Building Bazley's bound for ¹Σ⁺, ³Σ⁺ and ³Π in CLi⁷⁺ at R = 0.4 bohr

Two electrons move in the continuum around fixed nuclei: C and Li are a distance R apart, where R = 0.4. In atomic units Ĥ = h₁ + h₂ + 1/r₁₂, with h = −∇²/2 − 6/r_C − 3/r_Li. Energies omit the nuclear repulsion, 18/0.4 = 45. The point group is C∞v, of whose rotations about the z axis only multiples of 45° are used to sort the states. In each of the sectors ¹Σ⁺ (totally symmetric), ³Σ⁺ and ³Π (transforming like x), the levels are E₀ ≤ E₁ ≤ …, with each multiplet counted once. Which configurations carry the lower bound on E₀?

Bounds are rounded outwards (lower ones down, upper ones up). Gaps and percentages come from the printed numbers.

The states of h below −2 are counted by the eigenvalues above 1 of its Birman–Schwinger kernel. Expanding that in 1300 Sturmians, with a bound on the rest, shows that eigenvalue number 31 is at most 0.928, so there are only 30: 10×σ + 6×π + 3×δ + φ. Gaussian orbitals |i⟩ approximate those, and 4×σ + 2×π more, marked °, allow for correlation. Bounds on their residuals prove h ≥ Σ eᵢ|i⟩⟨i| − 2(1 − P), where P projects on all 38. These are the main ones used below, with their radius about the centre of charge, their mean inverse distance from each kind of centre (which shows where they sit) and their e:

orbital | √⟨r²⟩ | ⟨1/r_C⟩ | ⟨1/r_Li⟩ | e
1σ | 0.293 | 5.91 | 2.88 | −25.854
2σ | 0.526 | 2.59 | 3.50 | −12.357
1π | 0.689 | 1.90 | 1.71 | −9.007
3σ | 0.913 | 1.73 | 1.27 | −7.890
4σ | 1.4 | 1.06 | 1.24 | −4.990
2π | 1.2 | 1.02 | 1.03 | −4.566
3π | 1.6 | 0.89 | 0.84 | −4.167
6σ | 1.9 | 0.83 | 0.68 | −3.792
7σ | 2.5 | 0.58 | 0.65 | −2.719
6π | 2.9 | 0.52 | 0.49 | −2.391
10σ | 3.2 | 0.49 | 0.42 | −2.223
11σ° | 1.4 | 1.75 | 2.73 | −0.836
7π° | 1.1 | 1.91 | 2.48 | 0.044
8π° | 1.1 | 3.13 | 1.77 | 0.309
13σ° | 1.1 | 3.72 | 2.20 | 0.938
14σ° | 0.46 | 6.91 | 3.36 | 12.783

Without repulsion a configuration has its bare energy, the sum of its e. A state with an electron outside P is only known to lie above −25.854 − 2 = −27.854, a ceiling on every bound from these orbitals. Bazley's projection restores part of the repulsion: by Cauchy–Schwarz, 1/r₁₂ is at least the operator that is (Q r₁₂ Q)⁻¹ on a set Q of configurations and 0 elsewhere, so that replacement lowers every level. A bound is set either by an eigenvalue of the matrix inside Q or by something left outside. Q starts from the lowest configuration. Each later step adds the lowest one outside if that holds the bound down, and otherwise the one that gains most at that step. The first few give a certificate: with their bare energies D on a diagonal and a rounded matrix M ≥ Q r₁₂ Q, completing squares in D + M⁻¹ − x leaves as many negative ones as there are eigenvalues below x. That is done with the exact M⁻¹ and shown rounded, without terms under 0.0005, and rounding M and x can leave it a little below the table's row for the same configurations. The conclusions use each table's last row, and not these short certificates.

¹Σ⁺ has 14·15/2 (σ⊗σ) + 8·9/2 (π⊗π) + 3·4/2 (δ⊗δ) + 1·2/2 (φ⊗φ) = 148 configurations. From above, 256 correlated Gaussians give −48.0897, which leaves 3.6183 to recover from bare (1σ)².

added to Q | its bare energy | bound set by | E₀ ≥ | recovered
(1σ)² | −25.854 − 25.854 = −51.708 | Q's matrix | −48.930 | 76.8%
1σ 3σ | −25.854 − 7.890 = −33.744 | Q's matrix | −48.854 | 78.9%
1σ 13σ° | −25.854 + 0.938 = −24.916 | Q's matrix | −48.794 | 80.5%
1σ 6σ | −25.854 − 3.792 = −29.646 | Q's matrix | −48.752 | 81.7%
1σ 10σ | −25.854 − 2.223 = −28.077 | Q's matrix | −48.702 | 83.1%
1σ 2σ | −25.854 − 12.357 = −38.211 | Q's matrix | −48.670 | 84.0%
1σ 14σ° | −25.854 + 12.783 = −13.071 | Q's matrix | −48.645 | 84.7%
all 148 |  | Q's matrix | −48.382 | 91.9%

For the first three, with x = −48.804:

rows of M | rows of M⁻¹, to four decimals | diagonal of D + M⁻¹ − x
0.361  −0.094  −0.063 | 2.9168  0.3666  0.2935 | 0.0128
−0.094  0.860  −0.140 | 0.3666  1.2429  0.2461 | 16.3029
−0.063  −0.140  0.801 | 0.2935  0.2461  1.3145 | 25.2025

The quadratic form is about 25.203(v₃ + 0.012v₁ + 0.010v₂)² + 16.301(v₂ + 0.022v₁)² + 0.0012v₁². Outside Q nothing is below 1σ 2σ at −38.211, so E₀ ≥ −48.804, against the table's −48.794.

³Σ⁺ has 14·13/2 (σ⊗σ) + 8·7/2 (π⊗π) + 3·2/2 (δ⊗δ) = 122 configurations. From above, 256 correlated Gaussians give −36.3702, which leaves 1.8408 to recover from bare 1σ 2σ.

added to Q | its bare energy | bound set by | E₀ ≥ | recovered
1σ 2σ | −25.854 − 12.357 = −38.211 | Q's matrix | −36.611 | 86.9%
1σ 4σ | −25.854 − 4.990 = −30.844 | Q's matrix | −36.581 | 88.5%
2σ 3σ | −12.357 − 7.890 = −20.247 | Q's matrix | −36.561 | 89.6%
1σ 11σ° | −25.854 − 0.836 = −26.690 | Q's matrix | −36.546 | 90.4%
1σ 7σ | −25.854 − 2.719 = −28.573 | Q's matrix | −36.528 | 91.4%
1σ 14σ° | −25.854 + 12.783 = −13.071 | Q's matrix | −36.507 | 92.6%
2σ 13σ° | −12.357 + 0.938 = −11.419 | Q's matrix | −36.494 | 93.3%
all 122 |  | Q's matrix | −36.404 | 98.2%

For the first three, with x = −36.565:

rows of M | rows of M⁻¹, to four decimals | diagonal of D + M⁻¹ − x
0.626  −0.131  −0.095 | 1.6519  0.1583  0.1404 | 0.0059
−0.131  1.322  0.051 | 0.1583  0.7730  −0.0230 | 6.4940
−0.095  0.051  1.060 | 0.1404  −0.0230  0.9571 | 17.2751

The quadratic form is about 17.275(v₃ + 0.008v₁ − 0.001v₂)² + 6.494(v₂ + 0.024v₁)² + 0.0009v₁². Outside Q nothing is below 1σ 3σ at −33.744, so E₀ ≥ −36.565, against the table's −36.561.

³Π has 14·8 (σ⊗π) + 8·3 (π⊗δ) + 3·1 (δ⊗φ) = 139 configurations. From above, 256 correlated Gaussians give −33.2468, which leaves 1.6142 to recover from bare 1σ 1π.

added to Q | its bare energy | bound set by | E₀ ≥ | recovered
1σ 1π | −25.854 − 9.007 = −34.861 | Q's matrix | −33.465 | 86.5%
1σ 3π | −25.854 − 4.167 = −30.021 | Q's matrix | −33.425 | 89.0%
1σ 8π° | −25.854 + 0.309 = −25.545 | Q's matrix | −33.402 | 90.4%
1σ 6π | −25.854 − 2.391 = −28.245 | Q's matrix | −33.378 | 91.9%
1π 3σ | −9.007 − 7.890 = −16.897 | Q's matrix | −33.364 | 92.7%
1σ 7π° | −25.854 + 0.044 = −25.810 | Q's matrix | −33.354 | 93.4%
1π 13σ° | −9.007 + 0.938 = −8.069 | Q's matrix | −33.350 | 93.6%
all 139 |  | Q's matrix | −33.288 | 97.4%

For the first three, with x = −33.405:

rows of M | rows of M⁻¹, to four decimals | diagonal of D + M⁻¹ − x
0.717  −0.190  −0.081 | 1.4716  0.2067  0.1958 | 0.0156
−0.190  1.529  −0.186 | 0.2067  0.7020  0.1830 | 4.0860
−0.081  −0.186  0.805 | 0.1958  0.1830  1.3042 | 9.1642

The quadratic form is about 9.164(v₃ + 0.021v₁ + 0.020v₂)² + 4.082(v₂ + 0.050v₁)² + 0.0013v₁². Outside Q nothing is below 1σ 2π at −30.420, so E₀ ≥ −33.405, against the table's −33.402.

Taking out of the full Q every configuration with an orbital of one symmetry lowers the bounds by:

orbitals | ¹Σ⁺ | ³Σ⁺ | ³Π
σ | 3.326 (to bare (1σ)²) | 1.807 (to bare 1σ 2σ) | 1.573 (to bare 1σ 1π)
π | 0.087 | 0.018 | 1.573 (to bare 1σ 1π)
δ | under 0.001 | under 0.001 | 0.006
φ | under 0.001 | unused | under 0.001

The full bounds took 34 s. In the vector that attains each (uncertified), the slack comes from the projected repulsion and from replacing h by e. Those two parts reach from the unrounded bound up to that vector's own true energy, and so need not add up to the gap to the Gaussians' upper bound. That gap is also given relative to the ionization energy (the ion's ground energy, from a separate trial function, less this level's upper bound: −25.850 + 48.089 = 22.239 for ¹Σ⁺, −25.850 + 36.370 = 10.520 for ³Σ⁺, −25.850 + 33.246 = 7.396 for ³Π).

sector | leading weights | true − projected repulsion | ⟨h₁ + h₂⟩ − bare | gap
¹Σ⁺ | (1σ)² 0.996, 1σ 2σ 0.0012, 1σ 3σ 0.0011 | 3.5417 − 3.2477 = 0.2940 | 0.0157 | 0.2923 (1.3%)
³Σ⁺ | 1σ 2σ 0.996, 1σ 4σ 0.0015, 1σ 11σ° 0.00039 | 1.8027 − 1.7755 = 0.0272 | 0.0104 | 0.0338 (0.32%)
³Π | 1σ 1π 0.992, 1σ 3π 0.0047, 1σ 8π° 0.0010 | 1.5634 − 1.5279 = 0.0355 | 0.0142 | 0.0412 (0.56%)